Is the CCSD density matrix that of any state? Hydroxyketene (HOCHCO) with C1–C2 at 2.2 Å, (8e, 8o)

The model geometry is planar Cs, with these bond lengths in Å: C1–O1 1.17; C1–C2 1.30; C2–O2 1.37; C2–H1 1.09; O2–H2 0.96. Angles: O1–C1–C2 180°, O2–C2–C1 129°, H1–C2–C1 118°, H2–O2–C2 109°. Dihedral: H2–O2–C2–C1 0°. From there C1–C2 is set to 2.2 Å, the pieces moving rigidly. H is the Coulomb Hamiltonian of 8 electrons in the 8 natural orbitals of a ¹A′ CASSCF/cc-pVDZ solution, with 11 inner orbitals (9 a′, 2 a″) kept full. This finite model is defined by its integrals in double precision, and its lower bounds say nothing about the continuum.

Orbitals (Cs labels; main atomic weights):
1 (a′): σ(C2–H1); H1 1s 45%, C2 2p 33%
2 (a′): σ(C1–C2); C1 2s 57%, C1 2p 26%
3 (a′): in-plane π(C1–O1); O1 2p 70%, C1 2p 29%
4 (a′): σ*(C1–C2); C2 2p 42%, C2 2s 37%
5 (a″): mixed π; C2 2p 78%, O2 2p 9%
6 (a′): in-plane π*(C1–O1); C1 2p 69%, O1 2p 28%
7 (a″): π*(C1–O1, C1–C2); C1 2p 67%, O1 2p 17%
8 (a′): σ*(C2–H1); H1 1s 52%, C2 2p 30%

The determinant Φ with occupations |22220000⟩ lies at −226.4343 hartree. E is H's lowest singlet eigenvalue, in millihartree (mEh) from there, and −E will be called the correlation energy. Which positivity conditions do the CCSD moments break, and does that take the CCSD energy below E?

Energy bounds are rounded outwards (lower ones down, upper ones up), and the Hartree–Fock, MP2, CCSD and CCSD(T) energies towards E. The bounds' gaps, and the percentages that follow, come from the printed numbers.

⟨H⟩ is linear in the one- and two-electron density matrices (the moments), so its minimum under conditions that every state obeys is a lower bound, here certified in interval arithmetic. The minimizing moments are called the optimum. With annihilators a, occupations n = a†a and their total N, ⟨B†B⟩ ≥ 0 for any linear combination B of monomials aa (D), a†a† (Q) or a†a (G). For aaa (T1) or a†aa (T2), the three-electron terms cancel in ⟨B†B + BB†⟩ ≥ 0. The moments are spin-invariant, and obey the sum rules ⟨X(N − 8)⟩ = ⟨XS_z⟩ = 0 for X = 1 or a†a.

Full CI (924 ¹A′ functions) gives a state Ψ with the leading weights |22220000⟩ 0.865, |22202000⟩ 0.069, |22020200⟩ 0.022, |20220020⟩ 0.0075, |21211010⟩ 0.0071, |02220002⟩ 0.0066. Ψ proves E ≤ −92.338 and is numerically exact, so a lower bound's gap to that is its own slack. MP2, CCSD (iterated from the CISD amplitudes) and CCSD(T) are floating-point values for the same H, on the restricted Hartree–Fock solution that Φ relaxes to. Its HOMO–LUMO gap is 0.48 hartree. In mEh from Φ, it lies at −0.735, MP2 at −48.780, CCSD at −91.844 and CCSD(T) at −92.103.

The CCSD moments are symmetrized matrix elements between its left (Λ) and right states. They obey the sum rules and give its energy, but since the two states differ, squares need not be positive. Like the optima, they are uncertified. In this selection, n with no arrow counts both spins, and S is an orbital's spin.
rounded mean of | Ψ | CCSD | DQG+T1+T2 | DQG
n₁ | 1.982 | 1.982 | 1.982 | 1.977
n₂ | 1.958 | 1.958 | 1.957 | 1.947
n₃ | 1.950 | 1.951 | 1.950 | 1.938
n₄ | 1.830 | 1.836 | 1.828 | 1.757
n₅ | 0.162 | 0.156 | 0.164 | 0.230
n₆ | 0.058 | 0.057 | 0.058 | 0.069
n₇ | 0.042 | 0.041 | 0.042 | 0.059
n₈ | 0.020 | 0.020 | 0.020 | 0.023
a†₅↑a†₅↓a₄↓a₄↑ | −0.257 | −0.253 | −0.259 | −0.284
a†₆↑a†₆↓a₃↓a₃↑ | −0.155 | −0.154 | −0.155 | −0.161
a†₇↑a†₇↓a₂↓a₂↑ | −0.092 | −0.092 | −0.092 | −0.109
S₂·S₄ | −0.011 | −0.011 | −0.011 | −0.014
S₅·S₇ | −0.006 | −0.006 | −0.006 | −0.014

An eigenvalue is the least value of a condition's mean square over B with coefficients of norm 1. For the CCSD moments:
condition | eigenvalue | its operator B
D | −0.00019 | 0.84 a₇↓a₇↑ + 0.27 a₇↓a₅↑ − 0.27 a₇↑a₅↓ + 0.22 a₅↓a₅↑ − 0.21 a₆↓a₆↑ + …
Q | −0.00028 | 0.60 a†₂↑a†₂↓ − 0.45 a†₂↑a†₄↓ + 0.45 a†₂↓a†₄↑ + 0.37 a†₃↑a†₃↓ − 0.17 a†₁↑a†₄↓ + …
G | −0.00026 | 0.57 a†₂↑a₇↑ + 0.57 a†₂↓a₇↓ + 0.29 a†₂↑a₅↑ + 0.29 a†₂↓a₅↓ − 0.18 a†₄↑a₅↑ + …
T1 | −0.00002 | 0.56 a₇↑a₆↑a₃↓ − 0.56 a₇↑a₆↓a₃↑ + 0.41 a₇↑a₂↓a₂↑ − 0.23 a₇↑a₄↓a₄↑ − 0.16 a₇↑a₂↑a₁↓ + …
T2 | −0.0012 | 0.44 n₅↓a₄↑ + 0.43 n₅↑a₄↑ − 0.28 a†₄↓a₅↓a₅↑ + 0.25 n₇↑a₄↑ + 0.24 n₇↓a₄↑ + …

CCSD violates D, for example on orbitals 3 [in-plane π(C1–O1)], 5 [mixed π] and 6 [in-plane π*(C1–O1)]. Take B₁ = a₅↑a₃↑ and B₂ = a₆↑a₅↑.
rounded mean of | Ψ | CCSD
B₁†B₁ = n₃↑n₅↑ | 0.078640 | 0.078126
B₂†B₂ = n₅↑n₆↑ | 0.002432 | 0.000001
B₁†B₂ = −n₅↑a†₃↑a₆↑ | 0.001140 | −0.000825
In the last column the cross term's size exceeds the Cauchy–Schwarz limit √(0.078126×0.000001) = 0.000280. For B = B₁ + 60B₂, ⟨B†B⟩ = 0.078126 + 3600×0.000001 − 120×0.000825 = −0.017274, against 8.970640 in Ψ.

CCSD violates Q, for example on orbitals 2 [σ(C1–C2)], 3 [in-plane π(C1–O1)], 4 [σ*(C1–C2)] and 6 [in-plane π*(C1–O1)]. Take B₁ = a†₆↑a†₆↓, B₂ = a†₃↑a†₃↓ and B₃ = a†₂↑a†₄↓.
rounded mean of | Ψ | CCSD
B₁†B₁ = (1−n₆↑)(1−n₆↓) = 1 − n₆↑ − n₆↓ + n₆↑n₆↓ | 0.971061 | 0.971595
B₂†B₂ = (1−n₃↑)(1−n₃↓) = 1 − n₃↑ − n₃↓ + n₃↑n₃↓ | 0.024769 | 0.024477
B₃†B₃ = (1−n₂↑)(1−n₄↓) = 1 − n₂↑ − n₄↓ + n₂↑n₄↓ | 0.009081 | 0.008001
B₁†B₂ = a₆↓a₆↑a†₃↑a†₃↓ = a†₃↑a†₃↓a₆↓a₆↑ | −0.155001 | −0.154169
B₁†B₃ = a₆↓a₆↑a†₂↑a†₄↓ = a†₂↑a†₄↓a₆↓a₆↑ | −0.026147 | −0.026133
B₂†B₃ = a₃↓a₃↑a†₂↑a†₄↓ = a†₂↑a†₄↓a₃↓a₃↑ | 0.004377 | 0.004609
For B = 3B₁ + 19B₂ − B₃, the last column gives ⟨B†B⟩ = 9×0.971595 + 361×0.024477 + 0.008001 − 114×0.154169 + 6×0.026133 − 38×0.004609 = −0.005057, against 0.010681 in Ψ.

CCSD violates G, for example on orbitals 1 [σ(C2–H1)], 4 [σ*(C1–C2)] and 8 [σ*(C2–H1)]. Take B₁ = a†₈↑a₁↓, B₂ = a†₁↑a₈↓ and B₃ = a†₄↑a₈↓.
rounded mean of | Ψ | CCSD
B₁†B₁ = n₁↓(1−n₈↑) = n₁↓ − n₁↓n₈↑ | 0.989589 | 0.989642
B₂†B₂ = (1−n₁↑)n₈↓ = n₈↓ − n₁↑n₈↓ | 0.008459 | 0.008436
B₃†B₃ = (1−n₄↑)n₈↓ = n₈↓ − n₄↑n₈↓ | 0.001852 | 0.001134
B₁†B₂ = a†₁↓a₈↑a†₁↑a₈↓ = −a†₁↑a†₁↓a₈↓a₈↑ | 0.086479 | 0.086502
B₁†B₃ = a†₁↓a₈↑a†₄↑a₈↓ = a†₁↓a†₄↑a₈↓a₈↑ | 0.026537 | 0.026676
B₂†B₃ = −n₈↓a†₄↑a₁↑ | 0.002846 | 0.002983
For B = B₁ − 18B₂ + 25B₃, the last column gives ⟨B†B⟩ = 0.989642 + 324×0.008436 + 625×0.001134 − 36×0.086502 + 50×0.026676 − 900×0.002983 = −0.033316, against 0.540011 in Ψ.

CCSD violates T2, for example on orbitals 2 [σ(C1–C2)], 3 [in-plane π(C1–O1)], 4 [σ*(C1–C2)] and 6 [in-plane π*(C1–O1)]. Take B₁ = a†₃↓a₆↑a₄↑, B₂ = a†₃↓a₄↑a₂↑, B₃ = a†₂↓a₄↑a₃↑ and B₄ = a†₃↓a₄↑a₃↑ (braces are anticommutators).
rounded mean of | Ψ | CCSD
{B₁†, B₁} = (1−n₃↓)n₄↑n₆↑ + n₃↓(1−n₄↑)(1−n₆↑) = n₃↓ − n₃↓n₄↑ − n₃↓n₆↑ + n₄↑n₆↑ | 0.103811 | 0.105497
{B₂†, B₂} = n₂↑(1−n₃↓)n₄↑ + (1−n₂↑)n₃↓(1−n₄↑) | 0.023584 | 0.024828
{B₃†, B₃} = (1−n₂↓)n₃↑n₄↑ + n₂↓(1−n₃↑)(1−n₄↑) | 0.013814 | 0.012833
{B₄†, B₄} = n₃↑(1−n₃↓)n₄↑ + (1−n₃↑)n₃↓(1−n₄↑) | 0.000172 | 0.000060
{B₁†, B₂} = −[(1−n₃↓)n₄↑ − n₃↓(1−n₄↑)]a†₆↑a₂↑ = (n₃↓ − n₄↑)a†₆↑a₂↑ | −0.000274 | −0.000029
{B₁†, B₃} = −[n₄↑ + (1−n₄↑)]a†₂↓a†₆↑a₃↓a₃↑ = −a†₂↓a†₆↑a₃↓a₃↑ | 0.000050 | 0.000026
{B₁†, B₄} = −[(1−n₃↓)n₄↑ − n₃↓(1−n₄↑)]a†₆↑a₃↑ = (n₃↓ − n₄↑)a†₆↑a₃↑ | −0.001278 | 0.001134
{B₂†, B₃} = −[n₄↑ + (1−n₄↑)]a†₂↑a†₂↓a₃↓a₃↑ = −a†₂↑a†₂↓a₃↓a₃↑ | −0.007242 | −0.007343
{B₂†, B₄} = [(1−n₃↓)n₄↑ − n₃↓(1−n₄↑)]a†₂↑a₃↑ = −(n₃↓ − n₄↑)a†₂↑a₃↑ | 0.000762 | 0.000811
{B₃†, B₄} = −[n₃↑n₄↑ − (1−n₃↑)(1−n₄↑)]a†₃↓a₂↓ = (1 − n₃↑ − n₄↑)a†₃↓a₂↓ | 0.000338 | 0.000279
For B = B₁ + 4B₂ + 4B₃ − 75B₄, the last column gives ⟨B†B + BB†⟩ = 0.105497 + 16×0.024828 + 16×0.012833 + 5625×0.000060 − 8×0.000029 + 8×0.000026 − 150×0.001134 − 32×0.007343 − 600×0.000811 − 600×0.000279 = −0.013527, against 0.967843 in Ψ.

The lower bounds L are:
conditions | L | gap over −E | seconds
DQ | −1853.431 | 1907% | 0.8
DQG | −103.000 | 12% | 0.7
DQG+T1 | −94.606 | 2.5% | 2.2
DQG+T1+T2 | −92.494 | 0.17% | 15
Each comes with an identity ⟨H⟩ − L = a sum of squares, which holds for any moments that obey the sum rules. Split by condition, the certificates found give, in mEh:
certificate | moments | D | Q | G | T1 | T2 | rounding | ⟨H⟩ − L
DQ | Ψ | 924.531 | 836.560 | – | – | – | 0.002 | 1761.093
DQ | CCSD | 924.707 | 836.880 | – | – | – | 0.000 | 1761.587
DQG | Ψ | 0.876 | 1.801 | 7.984 | – | – | 0.001 | 10.662
DQG | CCSD | 0.878 | 1.706 | 8.571 | – | – | 0.001 | 11.156
DQG+T1 | Ψ | 0.142 | 0.155 | 0.729 | 1.241 | – | 0.001 | 2.268
DQG+T1 | CCSD | 0.216 | 0.221 | 0.955 | 1.370 | – | 0.000 | 2.762
DQG+T1+T2 | Ψ | 0.005 | 0.006 | 0.007 | 0.009 | 0.128 | 0.001 | 0.156
DQG+T1+T2 | CCSD | 0.011 | 0.020 | 0.021 | 0.013 | 0.584 | 0.001 | 0.650

CCSD is at least 0.494 mEh above E (about 0.53% of −E), although no state has its moments. CCSD(T) is at least 0.235 mEh above E (about 0.25% of −E). MP2 is at least 43.558 mEh above E (about 47% of −E).